Glauber dynamics of the Ising model with mixed couplings on the Shastry–Sutherland lattice

Every site of the Shastry–Sutherland lattice (each site has 4 axial bonds and 1 diagonal bond) has a spin + or −. A configuration's weight has a factor 3/5 per axial bond with equal spins and 5/3 per diagonal bond with equal spins. At rate 1 each site is redrawn given the rest. Bound the generator's least nonzero decay rate Δ, for all large periodic systems whose sides are multiples of 6 cells.

All bounds and ranges are rounded outwards (lower limits down, upper ones up).

Dobrushin's bound. A one-site difference between two coupled copies heals at rate 1. It spreads to a neighbour no faster than its influence, the total variation by which it changes that neighbour's law. So Δ ≥ 1 − Σ influence. Throughout, outside neighbours are treated as independent, even if shared or adjacent, which only adds cases. A site's law, as one neighbour (the partner) changes, with one row for each value of its odds:
other neighbours | odds +:− without the partner | P(+) if the partner is +, − | influence (decimals rounded up)
axial bond:
axial +++, diagonal + | 9:25 | 27/152, 3/8 | 15/76
axial +++, diagonal − | 81:625 | 243/3368, 27/152 | 0.1055
axial ++−, diagonal + | 1:1 | 3/8, 5/8 | 1/4
axial +−−, diagonal + | 25:9 | 5/8, 125/152 | 15/76
axial −−−, diagonal + | 625:81 | 125/152, 3125/3368 | 0.1055
diagonal bond:
axial ++++ | 81:625 | 27/152, 243/3368 | 0.1055
axial +++− | 9:25 | 3/8, 27/152 | 15/76
axial ++−− | 1:1 | 5/8, 3/8 | 1/4
axial +−−− | 25:9 | 125/152, 5/8 | 15/76
axial −−−− | 625:81 | 3125/3368, 125/152 | 0.1055
Here 1 − (4·1/4 + 1·1/4) is −1/4, so it fails.

Pairs. Minus the generator is a sum H of projectors hₓ = 1 − (conditional average over site x), which commute unless adjacent, so H² ≥ H + Σ{h,h′} over bonds. Also {h,h′} ≥ −c(h + h′), with c the two sites' maximal correlation given the rest. The largest distinct values:
bond | their odds without each other | joint weights | c²
axial | 1:1, 1:1 | [[3,5], [5,3]] | 16²/(8·8·8·8) = 1/16
diagonal | 1:1, 1:1 | [[5,3], [3,5]] | 16²/(8·8·8·8) = 1/16
So the largest c on each bond equals the largest influence, and this gains nothing on Dobrushin.

Clusters. A semidefinite program shares the products in H² among the bonds and the connected sets of k sites, so that each set's Σb{h,h′} + Σah is ≥ 0 for every boundary. Then Δ ≥ 1 − Σa, summed over the sets that contain a site.
k | shapes | boundary cases | Δ ≥ (each a constant) | Δ ≥ (each a depends on the neighbours) | unknowns in the latter | seconds
2 | 2 | 30 | fails (≈ −0.25) | fails (≈ −0.11) | 20 | 0.02
3 | 3 | 230 | fails (≈ −0.13) | fails (≈ −0.046) | 113 | 0.4
4 | 9 | 1610 | fails (≈ −0.11) | fails (≈ −0.022) | 377 | 15

Upper bound. Δ ≤ ⟨H²⟩/⟨H⟩ for any test function. Take Σεₓuₓ, with u = 1, −1 on +, − and ε changing sign across axial bonds only. With dₓ = hₓuₓ, the ratio is 1 + 2Σ_bonds Re(ε*ε′)⟨dd′⟩/Σ_sites |ε|²⟨d²⟩. Each average lies between its extremes over all boundary conditions of a surrounding patch:
patch | ⟨d²⟩ | ⟨dd′⟩ axial | ⟨dd′⟩ diagonal | Δ ≤
9 sites (0.02 s) | 0.455 to 0.761 | 0.068 to 0.164 | −0.168 to −0.069 | 0.552
14 sites (0.03 s) | 0.492 to 0.728 | 0.077 to 0.148 | −0.146 to −0.079 | 0.469
20 sites (0.4 s) | 0.533 to 0.696 | 0.088 to 0.138 | −0.136 to −0.092 | 0.363
Per cell, the last is 1 + (−16·0.088 − 4·0.092)/(4·0.696). So Δ ≤ 0.363, and none of these lower bounds is positive.